Gap at charge neutrality of a Dirac cone in a centred rectangular superlattice with plane group c2mm

In the infinite plane, H = σ·p + U + mσz with p = −i∇ and

U = 0.4 C₁
m = 0.3
C₁ = cos x cos y

The coordinates are the phases of the reciprocal basis vectors b₁ and b₂, the second anticlockwise of the first, and energies are in units of ħ|b₁| times the cone's velocity. Reciprocal vectors G = (h, j) have integer entries with h + j even, and |G|² = h² + 0.5j². Number the bands in order as …, −1, 1, …, continuing from the bare cones. Bound Δ = min E₁(k) − max E₋₁(k).

Bounds, including those on ‖W‖ and |k| below, are rounded outwards (lower ones down, upper ones up). Percentages and bounds on Δ come from the printed numbers.

Term-by-term estimates bound the two entries of W = U + mσz: −0.1 ≤ 0.3 + 0.4 C₁ ≤ 0.7 and −0.7 ≤ −0.3 + 0.4 C₁ ≤ 0.1. So ‖W‖ ≤ 0.7.

H has no lowest level, so a truncated matrix A gives no bound by itself. In the window |E| < 0.82, and for |k| ≤ 0.750, an omitted wave keeps a margin d = |G| − 0.750 − 0.7 − 0.82. If every d is positive, the omitted block of H − E has an inverse between ±1/d, even while W is being switched on. So by the Schur complement, with N states kept, bands −1 and 1 lie between levels N/2 and N/2 + 1 of A − R and the same levels of A + R, where R = Σ W|p⟩⟨p|W/d over the omitted states. A bound counts only if it falls inside the window. Where a coarse search puts the edges:

states | least d | E₋₁ at Γ, in A | certified | E₁ at Γ, in A | certified
18 | (√5.5 − 0.750) − 1.52 ≈ 0.08 | −0.2841 | [−0.2859, −0.2820] | 0.2841 | [0.2820, 0.2859]
46 | (√12 − 0.750) − 1.52 ≈ 1.19 | −0.28394 | [−0.28394, −0.28393] | 0.28394 | [0.28393, 0.28394]

In A, E₋₁ is too low with 18 states, and E₁ is too high with 18 states. The lattice's symmetries, with the spin turned to match and time reversed for each reflection, leave 1/4 of the zone, a quadrilateral with corners Γ = (0, 0), (0, 1), (3/4, 0) and (1/4, 1).

k | bare cones | E₋₁ | E₁
Γ | 0, 0 | [−0.284, −0.283] | [0.283, 0.284]
(1/2, 1/2) | −0.61, 0.61 | [−0.618, −0.617] | [0.617, 0.618]
(0, 1) | −0.71, 0.71 | [−0.703, −0.702] | [0.702, 0.703]
(3/4, 0) | −0.75, 0.75 | [−0.699, −0.698] | [0.698, 0.699]

A is affine in k. On a triangle, the top Ritz value of A + R in the centre's states up to band −1 is convex, and so greatest at a corner. Six triangles give E₋₁ ≤ −0.179:

corners | top Ritz value there
Γ, (0, 1), (1/8, 1/2) | −0.179, −0.669, −0.450
Γ, (3/8, 0), (1/2, 1/2) | −0.192, −0.438, −0.587
Γ, (1/2, 1/2), (1/8, 1/2) | −0.192, −0.588, −0.436
(1/8, 1/2), (0, 1), (1/4, 1) | −0.443, −0.690, −0.687
(1/8, 1/2), (1/2, 1/2), (1/4, 1) | −0.442, −0.583, −0.671
(3/8, 0), (3/4, 0), (1/2, 1/2) | −0.444, −0.673, −0.582

For E₁, add to A − R a large multiple of the projector on the centre's states up to band −1. By its rank, the least eigenvalue is still at most the level that bounds E₁. That is concave, and so least at a corner. Six triangles give E₁ ≥ 0.178:

corners | least eigenvalue there
Γ, (0, 1), (1/8, 1/2) | 0.178, 0.668, 0.450
Γ, (3/8, 0), (1/2, 1/2) | 0.191, 0.438, 0.587
Γ, (1/2, 1/2), (1/8, 1/2) | 0.191, 0.587, 0.436
(1/8, 1/2), (0, 1), (1/4, 1) | 0.443, 0.689, 0.687
(1/8, 1/2), (1/2, 1/2), (1/4, 1) | 0.442, 0.582, 0.671
(3/8, 0), (3/4, 0), (1/2, 1/2) | 0.444, 0.673, 0.581

Conversely, E₋₁ ≥ −0.2839376 at Γ and E₁ ≤ 0.2839376 there too, so Δ ≤ 0.5678752. The slack is the distance to that, as a share of its size. Now bisect the worst cell repeatedly, each half keeping its parent's bound if that is better.

triangles | max E₋₁ ≤ | min E₁ ≥ | Δ ≥ | slack | time
6 + 6 | −0.179 | 0.178 | 0.357 | 37% | 48 ms
24 + 24 | −0.2807 | 0.2807 | 0.5614 | 1.1% | 0.2 s
100 + 100 | −0.2839365 | 0.2839365 | 0.5678730 | 0.00039% | 0.9 s

So 0.5678730 ≤ Δ ≤ 0.5678752. Discarding the cells whose bounds rule them out puts the maximum within 0.0015 of Γ and the minimum within 0.0015 of Γ, up to symmetry.